Flux 0 or π in the spinless t–V model on the orthogonal-dimer chain

Spinless fermions move on an infinite one-dimensional lattice with sites A, B, C and D in each cell. Each cell's bonds, with the far end's cell offset in brackets, are of three types:
  α (sides): A–B, A–C, B–D, C–D
  β (dimers): B–C
  γ (dimers): D–A(1)
Each site has three bonds.

  H = Σ_bonds [−t T_ij + V n_i n_j],

with T_ij = c†_i c_j + h.c. and n_i = c†_i c_i. Here t = 1 and V = 4. In a second model t has the opposite sign on B–C, in every cell. Which has the lower ground-state energy per site e, at n = 1/8, 1/4, 1/2, 5/8 and 3/4 fermions per site?

Bounds are rounded outwards (lower ones down, upper ones up), and a tiny safety margin can shift even round values. Gaps come from the printed numbers.

Only the product of signs around a ring matters. The mean diagonal element of the k-th power of the matrix −t_ij sums closed walks of k steps. For k = 2 to 5 it is 3, −3, 17 and −30 in the first model, and 3, 3, 17 and 30 in the second, so rings of three sites tell them apart.

Lower bounds come from Anderson's argument. In a symmetry-averaged state equivalent terms have equal means, so one cell of H − μ Σ n_i has the same mean as any cluster operator h with the same total coefficient for each type of term. That mean is at least the lowest level of h over all particle numbers. The equivalent sites are A ~ D and B ~ C. In the second model the symmetries may change signs of c, so within a type a hopping on a reversed bond counts with a minus sign. The coefficients are optimized on the sites D0 A1 B1 C1 D1 A2, and then on A0 B0 C0 D0 A1 B1 C1 D1 A2 B2 C2 D2 A3, in 3 s a point. Sites are named by position, so B1 is site B of cell 1. Upper bounds are from matrix-product states of bond dimension up to 56. The gap between the two is given relative to the energy that the upper bound gains over uncorrelated sites, filled at random.

For the first model at n = 1/2, with sites numbered from 1 as listed, the coefficients on six sites, at μ = 6.59, round to
  h = −4(T_23 + T_24 + T_35 + T_45)/4 − T_34 − (T_12 + T_56)/2 + 16(n_2 n_3 + n_2 n_4 + n_3 n_5 + n_4 n_5)/4 + 4 n_3 n_4 + 4(n_1 n_2 + n_5 n_6)/2 − 2.21(n_1 + n_6)/2 − 10.97(n_2 + n_5)/2 − 13.18(n_3 + n_4)/2.
With 0, 1, 2, … fermions the lowest levels are about 0.00, −8.81, −12.355, −12.18, −12.338, −8.85, −2.36. The proved minimum gives e ≥ [−12.3546 + 6.59 × 2]/4 ≥ 0.2063. A separate certificate, not shown, has less rounded coefficients, and its own minimum over all particle numbers gives 0.2082.

For the second, the coefficients on six sites, at μ = 5.41, round to
  h = −4(T_23 + T_24 + T_35 + T_45)/4 + T_34 − (T_12 + T_56)/2 + 16(n_2 n_3 + n_2 n_4 + n_3 n_5 + n_4 n_5)/4 + 4 n_3 n_4 + 4(n_1 n_2 + n_5 n_6)/2 − 1.79(n_1 + n_6)/2 − 9.03(n_2 + n_5)/2 − 10.82(n_3 + n_4)/2.
The levels are about 0.00, −6.49, −9.978, −9.82, −9.995, −6.45, 2.36. The proved minimum gives e ≥ [−9.9946 + 5.41 × 2]/4 ≥ 0.2063. A separate certificate with less rounded coefficients gives 0.2082.

The table's other lower bounds, including all those on 13 sites, come from separate certificates that are not shown. Unless stated otherwise, what follows uses the better lower bound in each row.
n | model | lower bound, 6 sites | lower bound, 13 sites | upper bound | uncorrelated sites | gap
1/8 | first | −0.3751 | −0.3634 | −0.3596 | 0.0938 | 0.84%
1/8 | second | −0.2796 | −0.2665 | −0.2620 | 0.0938 | 1.3%
1/4 | first | −0.6440 | −0.6342 | −0.6335 | 0.3750 | 0.069%
1/4 | second | −0.4279 | −0.4017 | −0.3934 | 0.3750 | 1.1%
1/2 | first | 0.2082 | 0.2479 | 0.2500 | 1.5000 | 0.17%
1/2 | second | 0.2082 | 0.2479 | 0.2500 | 1.5000 | 0.17%
5/8 | first | 1.2000 | 1.2238 | 1.2249 | 2.3438 | 0.098%
5/8 | second | 1.0394 | 1.0745 | 1.0903 | 2.3438 | 1.3%
3/4 | first | 2.5721 | 2.5983 | 2.6066 | 3.3750 | 1.1%
3/4 | second | 2.3560 | 2.3658 | 2.3665 | 3.3750 | 0.069%

The second energy minus the first lies, at
  n = 1/8: between −0.2665 + 0.3596 = 0.0931 and −0.2620 + 0.3634 = 0.1014, so the first model is lower.
  n = 1/4: between −0.4017 + 0.6335 = 0.2318 and −0.3934 + 0.6342 = 0.2408, so the first model is lower.
  n = 1/2: between 0.2479 − 0.2500 = −0.0021 and 0.2500 − 0.2479 = 0.0021, so these bounds do not decide. The energies are in fact equal: up to signs of c the second model reverses every t, and so does particle–hole conjugation.
  n = 5/8: between 1.0745 − 1.2249 = −0.1504 and 1.0903 − 1.2238 = −0.1335, so the second model is lower.
  n = 3/4: between 2.3658 − 2.6066 = −0.2408 and 2.3665 − 2.5983 = −0.2318, so the second model is lower.
The 6-site bounds already decide n = 1/8, 1/4, 5/8 and 3/4. By continuity the two energies cross between n = 1/4 and 5/8.